An electron around a charged core in a spherical shell with Robin walls: local-energy bounds

In effective atomic units, H = −½∇² − 2/r acts in the 3D continuum region 2 < r < 4, with ∂ψ/∂r = 0 at r = 2 and ∂ψ/∂r = −ψ at r = 4. Bound E, the lowest level with ℓ = 1, from both sides. Levels are counted within that sector.

Bounds, including intermediate ones, are rounded outwards (lower ones down, upper ones up). Gaps and shortfalls come from the printed numbers.

Since −2/r ≥ −1, and the lowest level without it is at least 0.3788, E ≥ −0.6212.

Put r = 2 + 2x and write the radial function as f(x)/r. On 0 < x < 1,
  Hf = [−(1 + 2x + x²)f″ − (6 + 8x)f]/(8 + 16x + 8x²).
The boundary conditions are f′(0) = f(0) and f′(1) = −(3/2)f(1). If f > 0 inside, E lies between the extremes of the local energy e = Hf/f (Barta).

For f = a₀ + a₁x + a₂x² that means a₀ − a₁ = 0 and 3a₀ + 5a₁ + 7a₂ = 0, so f = 7 + 7x − 8x². Then e = (−13 − 33x + 4x² + 32x³)/(28 + 84x + 52x² − 36x³ − 32x⁴), which is least at x = 0 and greatest at x = 1, so −13/28 ≤ E ≤ −5/48.

Degree 3 allows:
  f = 11 + 11x − 19x² + 5x³,
  f′ = 11 − 38x + 15x²,
  f″ = −38 + 30x,
  e = (−7 − 27x + x² + 23x³ − 10x⁴)/(22 + 66x + 28x² − 44x³ − 18x⁴ + 10x⁵).
Expand both polynomials in x^j(1 − x)^(5 − j):
j | numerator | denominator | ratio
0 | −7 | 22 | −0.3182
1 | −62 | 176 | −0.3523
2 | −177 | 512 | −0.3457
3 | −206 | 656 | −0.3140
4 | −104 | 352 | −0.2955
5 | −20 | 64 | −0.3125
The denominators are positive, so f has no other zero and e is a weighted mean of the ratios. Rows 1 and 4, rounded outwards, prove −0.3523 ≤ E ≤ −0.2954. Subdivision sharpens that to −0.3393 ≤ E ≤ −0.3062, with e least near x = 0.20.

Degree 7 does better:
  f = 508 + 508x − 865x² + 51x³ + 329x⁴ − 235x⁵ + 77x⁶ − 11x⁷,
  f′ = 508 − 1730x + 153x² + 1316x³ − 1175x⁴ + 462x⁵ − 77x⁶,
  f″ = −1730 + 306x + 3948x² − 4700x³ + 2310x⁴ − 462x⁵,
  e = (−659 − 1979x − 852x² + 1556x³ + 380x⁴ − 340x⁵ + 16x⁶ − 44x⁷ + 44x⁸)/(2032 + 6096x + 2636x² − 4684x³ − 1736x⁴ + 1896x⁵ − 256x⁶ − 368x⁷ + 220x⁸ − 44x⁹).
Expand both polynomials in x^j(1 − x)^(9 − j):
j | numerator | denominator | ratio
0 | −659 | 2032 | −0.324311
1 | −7910 | 24384 | −0.324393
2 | −40408 | 124556 | −0.324416
3 | −115176 | 355144 | −0.324308
4 | −202034 | 622924 | −0.324332
5 | −226484 | 697968 | −0.324491
6 | −162424 | 500612 | −0.324451
7 | −71924 | 221816 | −0.324251
8 | −17847 | 55024 | −0.324349
9 | −1878 | 5792 | −0.324240
Rows 5 and 9 prove −0.324491 ≤ E ≤ −0.324240. Subdivision sharpens that to −0.324394 ≤ E ≤ −0.324240, with e least near x = 0.54.

The next level in the sector is Δ ≈ 1.54 higher. Polynomials fitted to flatten e about a numerical solution's energy, checked exactly, give:
degree | lower | upper | gap/Δ | seconds
4 | −0.335 | −0.311 | 0.016 | 0.007
6 | −0.32461 | −0.32412 | 3.2e-4 | 0.01
8 | −0.3243662 | −0.3243597 | 4.2e-6 | 0.01
10 | −0.32436305 | −0.32436272 | 2.1e-7 | 0.02

At E ≈ −0.3244 the eigenfunction's series begins 1 + x − 1.70x² + 0.0992x³ + 0.650x⁴ − 0.457x⁵, and f/508 begins 1 + x − 1.70x² + 0.100x³ + 0.648x⁴ − 0.463x⁵. The printed f of degree 7 has ⟨r⟩ ≈ 2.898, against 2.898 for the eigenfunction (both uncertified). Its bounds are 1.0e-4 Δ apart, while its mean energy agrees with E to 1e-8 Δ. The comparison bound falls short of the best upper bound by 0.19 Δ (potential's minimum).

The sector's lowest level of H + gr² is concave in g, with slope ⟨r²⟩. Local-energy bounds put it above −0.315689 at g = 0.001, above −0.333050 at g = −0.001 and below −0.324362 at g = 0. The two chords give 8.673 ≤ ⟨r²⟩ ≤ 8.688.